NO¹⁴⁺ at a bond length of 2.5, lowest π state: finding a lower bound with a short, complete proof

An electron moves around two fixed nuclei on the z axis: A, of charge 8, at z = −1.25, and B, of charge 7, at z = 1.25. Its distances are a from A and b from B. E is the lowest level with angular momentum 1 about the z axis. In atomic units, without the constant Coulomb energy between A and B,
  H = −∇²/2 + V, with V = −8/a − 7/b.
A large variational calculation gives a computed E, which guides the searches but is not used in the proofs. The task is to prove a lower bound without a basis set, and to find an upper bound.

Use the prolate spheroidal coordinates λ = 2(a + b)/5 and μ = 2(a − b)/5, and let p = λ² − μ², so that λ ≥ 1, −1 ≤ μ ≤ 1 and V = 4μ/(5p) − 12λ/p. The lowest state is unique and has no nodes beyond those that its symmetry forces, so it is χ times a function of λ and μ, where χ = x + iy. As ∇²χ = 0, ∇²(χf) = χΔf, where Δf = ∇²f + 2∇χ·∇f/χ. Then
  |∇λ|² = 16(λ² − 1)/(25p), |∇μ|² = 16(1 − μ²)/(25p), ∇λ·∇μ = 0, Δλ = 64λ/(25p), Δμ = −64μ/(25p).

The local energy of φ = χ exp(−S) is
  W = Hφ/φ = V + ΔS/2 − |∇S|²/2.
For any state ψ of this form, integration by parts gives ⟨ψ|H − W|ψ⟩ = ∫|∇ψ − ψ∇φ/φ|²/2 ≥ 0, so E ≥ inf W (Barta's inequality). Here S must be finite inside the region. It may have cusps, but no kink across a surface, which would add a delta function to W. To be checked by hand, the proof must be short, so allow at most 15 terms in the numerator of W minus a constant, as one fraction in λ and μ. Limits are for ε → 0⁺. Proved bounds are rounded outwards, the window comes from the printed bounds, and its percentage is rounded up.

A beam search adds simple terms to S one at a time, within that limit, with constants sized from the variational calculation. At each step it keeps up to three forms of S, judged by their gap to the computed E and the length of the numerator, and in all it tries about 70. The steps below retrace the start of the winning form, and show in hindsight that all but the last fall short of the final bound. Each new term is compared with others that are picked afterwards, from those that do clearly worse, or from the best few of those that are too long for the search.

Start with S = αλ + βμ, for which
  W = −8α²(λ² − 1)/(25p) − 8β²(1 − μ²)/(25p) + 4(8α − 75)λ/(25p) + 4(5 − 8β)μ/(25p).
A search over simple configurations finds a few that bound inf W from above.
  At λ = 1, μ = 1 − ε (at B), εW tends to C₁ = 16α/25 − 16β/25 − 28/5, which must not be negative.
  At λ = 1.2, μ = −1 (on the axis, 0.25 from A), W is W₁ = −8α²/25 + 192α/55 + 32β/11 − 380/11.
So inf W ≤ W₁ + 50C₁/11 = −8α²/25 + 32α/5 − 60 = −28 − 8(α − 10)²/25. Whatever the coefficients, that is at most −28.

Some candidates for a term γf, with all the coefficients optimized (computed):
  f | terms in the numerator | best γ | inf W
  λ/(3 + λ) | 17 | no gain (meaning under about 1% of what is left to gain)
  ln(1 + λ + μ) | 15 | no gain
  λμ² | 11 | −2.8 | −14.8
  λμ | 7 | no gain
  μ² | 7 | −2.2 | −11.4
  ln(λ² + μ²) | 19 | no gain
Another candidate within the limit, ln(2 − μ), does better at this step. But the winning form has f = μ², for which Δf = 32(1 − 5μ²)/(25p), so that S = αλ + βμ + γμ² and
  W = 16γ(1 − μ²)/(25p) − 8α²(λ² − 1)/(25p) + 4(8α − 75)λ/(25p) + 4(5 − 8β)μ/(25p) − 64γμ²/(25p) − 8(1 − μ²)(β + 2γμ)²/(25p).
A search over simple configurations finds a few that bound inf W from above.
  At λ = 1.2, μ = −0.75 (0.56 from A), W is W₁ = −1408α²/8775 − 56β²/351 + 56βγ/117 − 14γ²/39 + 1024α/585 + 128β/117 − 464γ/351 − 2000/117.
  At λ = 1.4, μ = 1 (on the axis, 0.50 from B), W is W₂ = −8α²/25 + 28α/15 − 4β/3 − 8γ/3 − 50/3.
So inf W ≤ 117W₁/125 + 8W₂/125 = −64α²/375 − 56β²/375 + 56βγ/125 − 42γ²/125 + 3296α/1875 + 352β/375 − 176γ/125 − 256/15, which is concave. Whatever the coefficients, that is at most −11.06.

Some candidates for a term δf, with all the coefficients optimized (computed):
  f | terms in the numerator | best δ | inf W
  μ³ | 9 | −0.73 | −10.91
  λμ² | 13 | no gain
  μ⁴ | 10 | 0.56 | −11.05
  μ⁴/λ² | 18 | 0.15 | −11.30
The winning form has f = μ³, for which Δf = 96(μ − 3μ³)/(25p), so that S = αλ + βμ + γμ² + δμ³.
The winning form has one more term, μ⁵, which raises inf W to about −10.853 (computed). But no short proof is found beyond this step, so stop here.
This step's optimum has α ≈ 5.22, β ≈ 2.48, γ ≈ −2.28 and δ ≈ −0.728. To leave room to round the coefficients, aim for E ≥ −10.92. No short proof of that is found, nor of E ≥ −10.95, so settle for E ≥ −11. The best bound proved along the way is E ≥ −10.86, with S = 26λ/5 + 29μ/10 − 47μ²/20 − 23μ³/20 + 3μ⁵/20, but its proof is not short enough to check by hand.

Round the coefficients to fractions one at a time, optimizing the rest again. Repeat with larger denominators, and keep the shortest proof found. With S = 5.25λ + 2.5μ − 2.3μ² − 0.75μ³,
  p(V + 11) = 11λ² − 12λ + 0.8μ − 11μ²
  pΔS/2 = 6.72λ − 1.472 − 4.64μ + 7.36μ² + 4.32μ³
  p|∇S|²/2 = 8.82(λ² − 1) + 0.32(1 − μ²)(2.5 − 4.6μ − 2.25μ²)²
The variables separate, as p(W + 11) = F + G with
  F = 8.82 − 5.28λ + 2.18λ²
  G = −3.472 + 3.52μ − 4.8112μ² − 9.664μ³ + 1.5512μ⁴ + 6.624μ⁵ + 1.62μ⁶
Numerically, F is lowest near λ = 1.21, at 5.623, and G near μ = −1.00, at −5.592. As p > 0, it is enough to prove F ≥ 5.6 and G ≥ −5.6.
Clearing the denominators of F,
  N = 50(F − 5.6) = 161 − 264λ + 109λ²
Put λ = 1 + w, with w ≥ 0. Then
  N = 6 − 46w + 109w²
    Its terms come closest to cancelling near w = 0.23, so try simple squares, including some that are small there, and choose among them by linear programming:
    = 6(1 − 4w)² + 2w + 13w²
Clearing the denominators of G,
  M = 1250(5.6 + G) = 2660 + 4400μ − 6014μ² − 12080μ³ + 1939μ⁴ + 8280μ⁵ + 2025μ⁶
Put μ = 1 − 2v, with 0 ≤ v ≤ 1. Then
  M = 1210 − 34876v + 330220v² − 951808v³ + 1179424v⁴ − 653760v⁵ + 129600v⁶
    = 49(1 − v)²(5 − 66v + 72v²)²/2 + 119(1 − v)(5 − 71v + 78v²)²/5 + 31457v²(1 − v)²/10 + 8465v²(1 − v)⁴ + (1 − v)²(1 − v²)(2 + 16v + 5889v² + 8v³) + 1/2 + 3v⁴/10 + 6v⁵/5 + 8v⁷
In the final forms, every term is a product of squares and of factors that are nonnegative in the allowed ranges, so W ≥ −11 everywhere, and E ≥ −11.

For an upper bound, try ψ = χP exp(−S), with S = αλ and P a polynomial. With the parameters optimized (computed), a constant polynomial gives −8.348. Add up to three more terms, one at a time, for as long as each closes at least 5% of the gap to the computed E and leaves the working short.
For the first of them, 10 candidates are tried. The best, and a few of those that do clearly worse, would give:
  λ: −8.348
  λ²μ²: −9.677
  μ⁴: −10.005
Keep μ⁴.
The other nine are tried for the next term, and are listed in the same way:
  μ³: −10.673
  μ²: −10.028
  λ³: −10.005
  λμ²: −10.028
Keep μ³.
The other eight are tried for the next term, and are listed in the same way:
  λ²μ²: −10.678
  λ: −10.673
  λμ: −10.676
  μ²: −10.681
Keep μ².

Take S = 21λ/4 and P = 1 + 25μ⁴ − 23μ³ + 3μ². By the variational principle E ≤ ⟨WP² + |∇P|²/2⟩/⟨P²⟩, where ⟨X⟩ is the mean of X with weight |χ|² exp(−2S). Here
  W = V + ΔS/2 − |∇S|²/2 = (441 − 264λ + 40μ − 441λ²)/(50p)
  P² = 1 + 6μ² − 46μ³ + 59μ⁴ − 138μ⁵ + 679μ⁶ − 1150μ⁷ + 625μ⁸
  |∇P|²/2 = 8(36μ² − 828μ³ + 5925μ⁴ − 12972μ⁵ + 4039μ⁶ + 13800μ⁷ − 10000μ⁸)/(25p)
The volume element times |χ|² is proportional to (1 − μ²)(λ² − 1)(λ² − μ²), with μ from −1 to 1 and λ from 1 to ∞. Every integrand is then a polynomial times exp(−kλ), and the integrals Aₙ of λⁿ exp(−kλ) obey Aₙ = A₀ + nAₙ₋₁/k.
With the exact means, ⟨P²⟩ ≈ 38.2338 and ⟨WP² + |∇P|²/2⟩ ≈ −408.305, which proves E ≤ −10.679.

Together, −11 ≤ E ≤ −10.679, a window of 0.321. The continuum for this symmetry starts at 0, so the state is bound, and the window is at most 3.1% of its binding energy.